Ising model on the checkerboard lattice, with J₁, J₂, J₄, W and h

The infinite checkerboard lattice consists of the integer points (x, y) with x + y odd, with metric R² = x² + y². Only symmetries that also keep the grid of points with x and y both even count. Each site has a spin σ = ±1, and H = Σ J σᵢσⱼ + Σ W σᵢσⱼσₖ − Σ h σᵢ, counting each pair once, with couplings labelled by symmetry class. W acts on every image of the straight row (0,−1), (1,0), (2,1) (2 per site).

class | R² | example | pairs per site
1 | 2 | (1,0) to (0,1) | 2
2 | 4 | (−1,0) to (1,0) | 1
4 | 10 | (3,0) to (0,1) | 4

Bound the ground-state energy per site, E₀, for (J₁, J₂, J₄, W, h) = (5, 4, −2, 1, 18), (3, −3, −1, 1, 1), (4, 2, 1, −1, 20), (6, 3, −2, 1, 5) and (−10, 5, 3, 2, 5).

With spatial averages M = ⟨σ⟩, C = ⟨σᵢσⱼ⟩ and T = ⟨σᵢσⱼσₖ⟩, the energy per site is E = 2J₁C₁ + J₂C₂ + 4J₄C₄ + 2WT − hM. An inequality that holds in every state of a small cluster can be averaged over all the cluster's symmetry images. That makes it a linear constraint on these moments in any configuration, periodic or not. Below, a, b, c, … are the values on a cluster's sites, in order, and brackets give the classes of their pairs. Each step adds a constraint that the last optimum violates, and minimizes E again. The steps were picked from a wider search, with the final certificate known.

For (5, 4, −2, 1, 18), E = −18M + 10C₁ + 4C₂ − 8C₄ + 2T. Term by term, E ≥ −42 at the moments (M, C₁, C₂, C₄, T) = (1, −1, −1, 1, −1).
On the pair a (1,0), b (0,1) [in class 1], L₁ = ⟨(1−a)(1−b)⟩ = 1 − 2M + C₁ ≥ 0. It was −2 at the last optimum; now linear programming gives E ≥ −24 at (0, −1, −1, 1, −1).
On the triangle a (0,−1), b (3,0), c (0,1) [ac in class 2; ab, bc in 4], ⟨(a−b+c)²⟩ = 3 + 2C₂ − 4C₄ ≥ 1, as the sum is odd, so L₂ = 1 + C₂ − 2C₄ ≥ 0. It was −2; now E ≥ −16 at (0, −1, −1, 0, −1).
On (−1,0), (1,0), (0,1) [ac, bc in 1; ab in 2], (a+b+c)² ≥ 1 gives L₃ = 1 + 2C₁ + C₂ ≥ 0. It was −2, but (0, −1, 1, 1, −1) still reaches −16.
On (1,0), (3,0), (0,1) [ac in 1; ab in 2; bc in 4], (a−b+c)² ≥ 1 gives L₄ = 1 + C₁ − C₂ − C₄ ≥ 0. It was −2; now E ≥ −31/2 at (1/4, −1/2, 0, 1/2, −1).
On (0,−1), (1,0), (2,1), add these lines, whose means follow the arrows:
  a + c → 2M
  ab + bc → 2C₁
  2abc → 2T
Over 2³ states the least sum is −2, so L₅ = 1 + M + C₁ + T ≥ 0. It was −1/4; now E ≥ −46/3 at (1/3, −1/3, −1/3, 1/3, −1).
On the square a (0,−1), b (−1,0), c (1,0), d (0,1) [ab, ac, bd, cd in 1; ad, bc in 2], ⟨(a+b+c+d−1)²⟩ = 5 − 8M + 8C₁ + 4C₂ ≥ 1, so L₆ = 1 − 2M + 2C₁ + C₂ ≥ 0. It was −2/3; now E ≥ −76/5 at (2/5, −1/5, 1/5, 3/5, −1).
On the sites of L₅, add:
  −(a + c) → −2M
  −(ab + bc) → −2C₁
  2abc → 2T
Over 2³ states the least sum is −2, so L₇ = 1 − M − C₁ + T ≥ 0. It was −1/5; now E ≥ −74/5 at (2/5, −1/5, 1/5, 3/5, −4/5).
On a (0,−1), b (1,0), c (3,0), d (0,1) [ab, bd in 1; ad, bc in 2; ac, cd in 4], ⟨(a+b−c+d−1)²⟩ = 5 − 4M + 4C₁ − 4C₄ ≥ 1, so L₈ = 1 − M + C₁ − C₄ ≥ 0. It was −1/5; now E ≥ −14 at (1/2, 0, 0, 1/2, −1/2).
The certificate is E + 14 = 4L₁ + 2L₂ + 2L₆ + 2L₇ + 4L₈, in which no term is negative. From above, a search of periodic cells suggests σ = −1 only at (3,0), (−2,1), (0,1), (3,2), with periods (4,4), (4,−4) (16-site 2√2×2√2 cell). Per cell 16 of 32, 8 of 16 and 16 of 64 pairs are antiparallel, which matches the optimum, so E₀ = −14.
Relative to the ordering energy (a uniformly random configuration’s energy minus this one’s), 14, the gap went 200%, 71%, 14%, 14%, 11%, 9.5%, 8.6%, 5.7%, 0, and dropping one constraint reopens it to 14% (L₁), 29% (L₂), 9.5% (L₆), 7.1% (L₇) or 5.7% (L₈). For general couplings the multipliers are h − 2J₁ − 4W on L₁, (2J₂ + h − 4J₁ − 4J₄ − 6W)/4 on L₂, (4J₁ + 2J₂ + 4J₄ + 6W − h)/4 on L₆, 2W on L₇ and (4J₁ − 2J₂ − 4J₄ + 6W − h)/2 on L₈. Varying W alone, the proof holds for 0 ≤ W ≤ 2. Below 0 the structure is beaten by σ = −1 only where 3x + y ≡ 1 mod 8 (8-site cell), with moments (1/2, 0, 0, 1/2, 0).

For (3, −3, −1, 1, 1), E = −M + 6C₁ − 3C₂ − 4C₄ + 2T. With L₁ to L₈, E ≥ −20/3 at (1/3, −1/3, 1/3, 1/3, −1).
The certificate is E + 20/3 = (11/3)L₄ + (2/3)L₅ + (2/3)L₆ + (1/3)L₈ + (4/3)(1 + T). Take σ = −1 only where y ≡ 0 mod 3 (6-site cell). Per cell 8 of 12, 2 of 6 and 8 of 24 pairs are antiparallel, which matches the optimum, so E₀ = −20/3.
Relative to the ordering energy, 20/3, dropping one constraint reopens the gap to 50% (L₄), 5.0% (L₅) or 0.71% (L₈). Dropping just L₆ costs nothing. As M = 1/3 − (1/3)L₄ + (2/3)L₅ − (1/3)L₆ + (1/3)L₈ − (2/3)(1 + T), any configuration within ε of E₀ has 1/3 − (1/2)ε ≤ M ≤ 1/3 + ε.

For (4, 2, 1, −1, 20), E = −20M + 8C₁ + 2C₂ + 4C₄ − 2T. With L₁ to L₈, E ≥ −20 at (1, 1, −1, −1, 1).
On (3,0), (0,1) [in class 4], L₉ = ⟨(1−a)(1−b)⟩ = 1 − 2M + C₄ ≥ 0. It was −2; now E ≥ −12 at (2/3, 1/3, −1/3, 1/3, 1).
On (−1,0), (1,0) [in class 2], L₁₀ = ⟨(1−a)(1−b)⟩ = 1 − 2M + C₂ ≥ 0. It was −2/3, but (1/2, 0, 0, 0, 1) still reaches −12.
On the sites of L₅, add:
  −(a + c) → −2M
  ab + bc → 2C₁
  −2abc → −2T
Over 2³ states the least sum is −2, so L₁₁ = 1 − M + C₁ − T ≥ 0. It was −1/2; now E ≥ −11 at (1/2, 0, 0, 0, 1/2).
The certificate is E + 11 = 3L₁ + (3/2)L₆ + 4L₉ + (1/2)L₁₀ + 2L₁₁. Take σ = −1 only at (1,0), with periods (2,2), (2,−2) (4-site √2×√2 cell). Per cell 4 of 8, 2 of 4 and 8 of 16 pairs are antiparallel, which matches the optimum, so E₀ = −11.
Relative to the ordering energy, 11, the gap went 82%, 9.1%, 9.1%, 0, and dropping one constraint reopens it to 9.1% (L₁), 9.1% (L₆), 45% (L₉), 3.0% (L₁₀) or 9.1% (L₁₁). The simpler choice of σ = −1 only where x ≡ 1 mod 2 (2-site cell) has moments (0, −1, 1, −1, 0), so the certificate's nonzero term is L₁₀ = 2, and it lies (1/2)·2 = 1 above the lower bound.

For (6, 3, −2, 1, 5), E = −5M + 12C₁ + 3C₂ − 8C₄ + 2T. With L₁ to L₁₁, E ≥ −11 at (0, −1/2, 0, 1/2, −1/2).
On a (2,−1), b (−1,0), c (0,1), d (1,2), add:
  a → M
  bc + cd → 2C₁
  −(ab + ad) → −2C₄
  bd − ac → 0, in a further class 3, with R² = 8
  bcd → T
Over 2⁴ states the least sum is −2, so L₁₂ = 2 + M + 2C₁ − 2C₄ + T ≥ 0. It was −1/2; now E ≥ −10 at (0, −1/2, 0, 1/2, 0).
The certificate is E + 10 = L₂ + L₄ + 3L₆ + L₈ + 2L₁₂. Take σ = −1 only where 3x + y ≡ 1, 3 mod 8 (8-site cell). Per cell 12 of 16, 4 of 8 and 8 of 32 pairs are antiparallel, which matches the optimum, so E₀ = −10.
Relative to the ordering energy, 10, the gap went 10%, 0, and dropping one constraint reopens it to 10% (L₂), 13% (L₆), 2.0% (L₈) or 10% (L₁₂). Dropping just L₄ costs nothing. For general couplings the multipliers are (J₁ + J₂ − 2J₄ − 6W − h)/2 on L₂, 2J₁ − 6W − h on L₄, (3J₁ + J₂ + 2J₄ − 6W − h)/2 on L₆, 8W + 2h − 3J₁ − J₂ − 2J₄ on L₈ and 2W on L₁₂. Varying J₄ alone, the proof holds for −5 ≤ J₄ ≤ −3/2.

For (−10, 5, 3, 2, 5), E = −5M − 20C₁ + 5C₂ + 12C₄ + 4T. With L₁ to L₁₂, E ≥ −37 at (0, 1, −1, −1, 0).
On the sites of L₃, (a+b−c)² ≥ 1 gives L₁₃ = 1 − 2C₁ + C₂ ≥ 0. It was −2; now E ≥ −27 at (0, 1, 1, −1, 0).
On the sites of L₄, (b+c−a)² ≥ 1 gives L₁₄ = 1 − C₁ − C₂ + C₄ ≥ 0. It was −2; now E ≥ −23 at (0, 1/3, −1/3, −1, −2/3).
On the sites of L₂, (a+b+c)² ≥ 1 gives L₁₅ = 1 + C₂ + 2C₄ ≥ 0. It was −4/3; now E ≥ −73/4 at (1/4, 1/2, 0, −1/2, −1/4).
On the sites of L₈, ⟨(a−b+c+d−1)²⟩ = 5 − 4M − 4C₁ + 4C₄ ≥ 1, so L₁₆ = 1 − M − C₁ + C₄ ≥ 0. It was −1/4; now E ≥ −18 at (0, 1/2, 0, −1/2, −1/2).
On a (0,−1), b (−1,0), c (1,0), d (2,1), add:
  c − (a + d) → −M
  −(ab + ac + cd) → −3C₁
  bd → C₄
  acd → T
Over 2⁴ states the least sum is −2, so L₁₇ = 2 − M − 3C₁ + C₄ + T ≥ 0. It was −1/2; now E ≥ −16 at (0, 1/2, 0, −1/2, 0).
The certificate is E + 16 = 3L₁₃ + L₁₄ + 3L₁₅ + L₁₆ + 4L₁₇. Take σ = −1 only where x − y ≡ 1, 3 mod 8 (8-site cell). Per cell 4 of 16, 4 of 8 and 24 of 32 pairs are antiparallel, which matches the optimum, so E₀ = −16.
Relative to the ordering energy, 16, the gap went 131%, 69%, 44%, 14%, 13%, 0, and dropping one constraint reopens it to 31% (L₁₃), 13% (L₁₄), 31% (L₁₅), 1.6% (L₁₆) or 13% (L₁₇). The simpler choice of σ = −1 only where x − y ≡ 0 mod 3 (6-site cell) has moments (1/3, 1/3, −1/3, −1/3, −1/3), so the certificate's nonzero term is L₁₄ = 2/3, and it lies 2/3 above the lower bound.

The searches whose results were kept took 0.4 s.